11 repelling beads joined by 14 springs

Classical beads a to k move in three dimensions. Each of the springs ab, ak, bc, bk, cd, ci, cj, de, ef, ei, ej, fg, fh, gh has the energy r²/2, and each of the 55 pairs of beads adds 1/r, r being their distance. Springs can cross. Enclose the lowest energy E₀.

Bounds are rounded outwards (lower ones down, upper ones up), the best c down, and energies in other dimensions up. Unless stated otherwise, gaps come from the printed bounds.

For any w > 0, 1/r ≥ m(w) − wr²/2 with m = (3/2)w^(1/3), and equality at w = 1/r³. Giving each pair a weight w leaves Σ m(w) plus a quadratic form in the positions, with the matrix Ω = L − L(w), where L is the springs' graph Laplacian and L(w) that of the weights. So Ω ⪰ 0 proves E₀ ≥ Σ m(w).

Equal weights. The degrees are 2, 3, 4, 2, 4, 3, 2, 2, 2, 2, 2, and det(λ − L) = λ(λ − 2)²(λ − 3)³(λ² − 5λ + 1)(λ³ − 10λ² + 26λ − 11). Its lowest nonzero root, 0.2087, must cover the eigenvalue 11w of L(w), so w = 0.01897 (rounded down) and E₀ ≥ 22.00.

Paths. There are 14, 14, 14, 5, 4, 4 pairs at graph distances D = 1, 2, 3, 4, 5, 6. Try w = c/D³. By Cauchy–Schwarz a pair's r² is at most D times the sum of r² along a shortest path, so it loads each spring there by c/D², shared equally among such paths. The loads, divided by c, are
bc ef: 1 + 5/4 + 7/9 + 3/16 + 4/25 + 4/36 = 3.4864
cd ci cj de ei ej: 1 + (7/3)/4 + (8/3)/9 + (5/3)/16 + (4/3)/25 + (4/3)/36 = 2.0742
ab bk fg fh: 1 + 1/4 + 3/9 + 1/16 + 1/25 + 2/36 = 1.7414
ak gh: 1
Loads up to 1 keep Ω ⪰ 0, so c ≈ 0.2868. The unrounded c gives m ≈ 0.9892, 0.4946, 0.3297, 0.2473, 0.1978, 0.1649 and E₀ ≥ 28.07. Testing Ω directly allows c = 0.4041, for 31.47.

Free weights. E is convex in the Gram matrix of the beads, so its minimum in 10 dimensions is easy to find, and its unrounded distances give the best w, here rounded down.
pairs | D | r | w | m | r in 3D
ab bk fg fh | 1 | 1.179 | 0.609 | 1.2714 | 1.18
ak gh | 1 | 0.958 | 1.13 | 1.5624 | 0.96
bc ef | 1 | 1.706 | 0.201 | 0.8787 | 1.71
cd ci cj de ei ej | 1 | 1.291 | 0.464 | 1.1613 | 1.29
ac ck eg eh | 2 | 2.825 | 0.0443 | 0.5308 | 2.83
bd bi bj df fi fj | 2 | 2.805 | 0.0453 | 0.5347 | 2.81
ce | 2 | 1.928 | 0.139 | 0.7770 | 1.93
di dj ij | 2 | 1.487 | 0.303 | 1.0075 | 1.49
ad ai aj dg dh dk gi gj hi hj ik jk | 3 | 3.875 | 0.0171 | 0.3864 | 3.77–3.98
be cf | 3 | 3.635 | 0.0208 | 0.4125 | 3.64
ae cg ch ek | 4 | 4.736 | 0.00941 | 0.3167 | 4.74
bf | 4 | 5.341 | 0.00656 | 0.2808 | 5.34
af bg bh fk | 5 | 6.436 | 0.00375 | 0.2330 | 6.44
ag ah gk hk | 6 | 7.526 | 0.00234 | 0.1991 | 7.53
Ω has the diagonal 0.148, 1.41, 2.14, 0.307, 2.14, 1.41, 0.148, 0.148, 0.307, 0.307, 0.148, and exact elimination finds only the positive pivots 0.148, 0.374, 0.885, 0.123, 0.400, 0.521, 0.01, 0.005, 0.002, 0.002. So E₀ ≥ 34.804. Weights of 14 digits (<0.01 s) give 34.8327, and with the best of 150 descents in 3D,
34.8327 ≤ E₀ ≤ 34.8346.

Relative to the upper bound, the gap is 37% with equal weights, 19% with paths, 9.7% with the best c and 0.0055% with free weights. The relaxed optimum spans 5 dimensions (numerically), with Σx² = 72.3, 1.11, 1.11, 0.459, 0.459 along its principal axes. The trial has Σx² = 72.3, 1.56, 1.56. Of the gap, from unrounded values, under 0.1% is the quadratic form Ω, and the tangents lose over 99.9%, led by the row of ad (99.8%). The best energies found in 1D (47.9150) and in 2D (35.4014) obey the same bound.